Bottom of the lowest band, from local energies, in a one-dimensional lattice with a centre of inversion

A particle in the infinite continuum has H = −∇² + V, where

V = −15 C₁ − 15 C₂ − 8 C₃
C₁ = cos 3x
C₂ = cos 5x
C₃ = cos 6x

Here x is the position times the lattice's wave number b, and energies are in units of ħ²b²/2m. Bound the least energy E₀, which is measured from V's mean.

Bounds are rounded outwards (lower ones down, upper ones up). Percentages come from the printed numbers.

Term by term, V ≥ v = −(15×1 + 15×1 + 8×1) = −38. To improve on E₀ ≥ −38, write H = (∇ + ∇S)†·(∇ + ∇S) + ε, with S real and periodic. Here ε = V + ∇²S − |∇S|² is the local energy of exp(−S). The first term is nonnegative and annihilates exp(−S), so min ε ≤ E₀ ≤ max ε (Barta).

Build S from C₁, C₂ and C₃. Each symmetrized wave C below has −∇²C = tC, so its coefficient in ∇Cᵢ·∇Cⱼ is that in CᵢCⱼ times (tᵢ + tⱼ − t)/2.

wave | t | size at most
C₁ | 9 | 1
C₂ | 25 | 1
C₃ | 36 | 1
C₄ = cos x | 1 | 1
C₅ = cos 2x | 4 | 1
C₆ = cos 8x | 64 | 1
C₇ = cos 9x | 81 | 1
C₈ = cos 10x | 100 | 1
C₉ = cos 11x | 121 | 1
C₁₀ = cos 12x | 144 | 1

C₁² = 1/2 + (1/2) C₃, so |∇C₁|² = 9/2 − (9/2) C₃
C₁C₂ = (1/2) C₅ + (1/2) C₆, so ∇C₁·∇C₂ = (15/2) C₅ − (15/2) C₆
C₁C₃ = (1/2) C₁ + (1/2) C₇, so ∇C₁·∇C₃ = 9 C₁ − 9 C₇
C₂² = 1/2 + (1/2) C₈, so |∇C₂|² = 25/2 − (25/2) C₈
C₂C₃ = (1/2) C₄ + (1/2) C₉, so ∇C₂·∇C₃ = 15 C₄ − 15 C₉
C₃² = 1/2 + (1/2) C₁₀, so |∇C₃|² = 18 − 18 C₁₀

For S = s₁C₁ + s₂C₂ + s₃C₃, ε has mean −4.5 s₁² − 12.5 s₂² − 18 s₃², and its terms include C₁ times −15 − 9 s₁ − 18 s₁s₃, C₂ times −15 − 25 s₂ and C₃ times −8 − 36 s₃ + 4.5 s₁².

The coefficients −5/3, −0.6 and −2/9 would make ∇²S cancel V. Tuned for a term-by-term estimate, S = −1.3 C₁ gives
ε = −7.605 − 3.3 C₁ − 15 C₂ − 0.395 C₃.
The waves add up to at most 18.70 in size, so E₀ ≥ −26.4.

Tuned for the true minimum, S = −1.2 C₁ − 0.3 C₂ + 0.03 C₃ gives
ε = −7.6212 − 3.552 C₁ − 7.5 C₂ − 2.6 C₃ + 0.27 C₄ − 5.4 C₅ + 5.4 C₆ − 0.648 C₇ + 1.125 C₈ − 0.27 C₉ + 0.0162 C₁₀.
At x = 0, ε ≈ −20.8, and subdivision proves −21.0 ≤ ε ≤ 7 everywhere.

Since min ε is concave in S, it can be maximized numerically, and then proved by subdivision. The listed waves join S in order of their terms' sizes in the last ε above. The shortfall is measured from the upper end of −19.815131 ≤ E₀ ≤ −19.815130, which Ritz's method and a Schur complement give in 54 fully symmetric functions (the ground state is positive, so it has that symmetry).

waves in S | rounded coefficients of C₁, C₂, C₃ | E₀ ≥ | relative shortfall | time
C₁, C₂ and C₃ | −1.3, −0.29, 0.04 | −20.78 | 4.9% | 31 ms
+ C₅, C₆ | −1.3, −0.12, 0.07 | −19.8173 | 0.011% | 38 ms
+ C₄, C₇, C₈ | −0.73, −0.32, 0.095 | −19.81544 | 0.0016% | 81 ms
+ C₉, C₁₀ | −0.59, −0.43, 0.16 | −19.81542 | 0.0015% | 77 ms

The dual of the first row minimizes the energy over densities subject only to the uncertainty relation ⟨−∇²⟩ ≥ (81/4) ⟨C₁⟩²/⟨9/2 − (9/2) C₃⟩ and those for other mixtures of C₁, C₂ and C₃. These means are uncertified:

mean of | relaxed density | ground state
C₁ | 0.84 | 0.87
C₂ | 0.72 | 0.68
C₃ | 0.55 | 0.58
−∇² | 7.1 | 8.1

Second-order perturbation theory gives −15²×(1/2)/9 − 15²×(1/2)/25 − 8²×(1/2)/36 ≈ −17.89, which is provably too high, by about 9.7% of |E₀|.